Proving the ground-state spin of a triakis tetrahedron as a hopping varies

The eight sites have one orbital each, and the 18 bonds are 1–2–3–4, 1–3, 1–4, 1–5, 1–6, 1–7, 2–4, 2–5, 2–6, 2–8, 3–5, 3–7, 3–8, 4–6, 4–7 and 4–8. The Hamiltonian is H = −t Σ hᵢⱼ + U Σ nᵢ↑nᵢ↓, where hᵢⱼ = Σσ (c†ᵢσ cⱼσ + h.c.) hops along a bond. Here t = 1 and U = 8, so energies are in units of t.

Let H(λ) be this Hamiltonian with the hopping on 1–2 multiplied by λ. E(S) is the finite model's lowest energy with eight electrons and total spin S. Which spin is lowest at each point of 1.2 ≤ λ ≤ 2.4?

Lower bounds are rounded down, intervals where the spin is proved are rounded inwards, and those that contain a crossing outwards. Percentages come from the printed intervals.

Values on a grid prove nothing in between, but each E is a minimum of functions linear in λ, and so is concave. It therefore lies above the chord through any two lower bounds, between their points, and below the straight line ⟨H(λ)⟩ of any one trial state, whose slope is that state's hopping energy on the scaled bonds per unit λ. The lower bounds below come from verified Cholesky factorizations (the numbers of multiplets are 1764 for S = 0 and 2352 for S = 1; 27 s in all), and the lines from the lowest state at each point, rounded upwards.

λ | E(0) ≥ | line above E(0) | E(1) ≥ | line above E(1) | other spins ≥
1.2 | −3.8440 | −3.6334 − 0.1753λ | −3.5544 | −3.3257 − 0.1905λ | −2.9686
1.7 | −3.9763 | −3.2916 − 0.4026λ | −3.9512 | −2.0003 − 1.1474λ | −3.4576
1.735 | −3.9909 | −3.2378 − 0.434λ | −3.9917 | −1.9671 − 1.1668λ | −3.4997
1.8 | −4.0213 | −3.1173 − 0.5021λ | −4.0687 | −1.9063 − 1.2012λ | −3.5795
2 | −4.2315 | −1.6064 − 1.3124λ | −4.3186 | −1.7282 − 1.2951λ | −3.8367
2.4 | −4.7849 | −1.3125 − 1.4467λ | −4.8673 | −1.4111 − 1.44λ | −4.3938

The lines above E(0) from λ = 1.2 and 1.7 meet at λ ≈ 1.5037, at a height of −3.8970. The nearest rival chord, under E(1), is at −3.7954 there and clears both ends too, so S = 0 on that whole interval. Between λ = 1.7 and 1.735, the chord under E(1) minus the line −3.2916 − 0.4026λ above E(0) goes from 0.02482 to −0.001589, which gives S = 0 from 1.7 up to 1.732. The points were chosen one at a time, each near the middle of a long stretch that was still open. Using every interval's chords and the lines from its two ends, they decide this much:

point added | proved | share of the range left open
1.2 and 2.4 | S = 0 on (1.2, 1.51); S = 1 on (2.28, 2.4) | 64%
2 | S = 0 on (1.2, 1.57); S = 1 on (1.9, 2.4) | 28%
1.8 | S = 0 on (1.2, 1.66); S = 1 on (1.75, 2.4) | 7.5%
1.7 | S = 0 on (1.2, 1.732); S = 1 on (1.737, 2.4) | 0.42%
1.735 | S = 0 on (1.2, 1.73374); S = 1 on (1.73421, 2.4) | 0.039%

The singlet and the triplet cross somewhere in 1.73374 ≤ λ ≤ 1.73421. At λ = 1.735 their lines' slopes are −0.434 and −1.1668, so raising λ favours the triplet.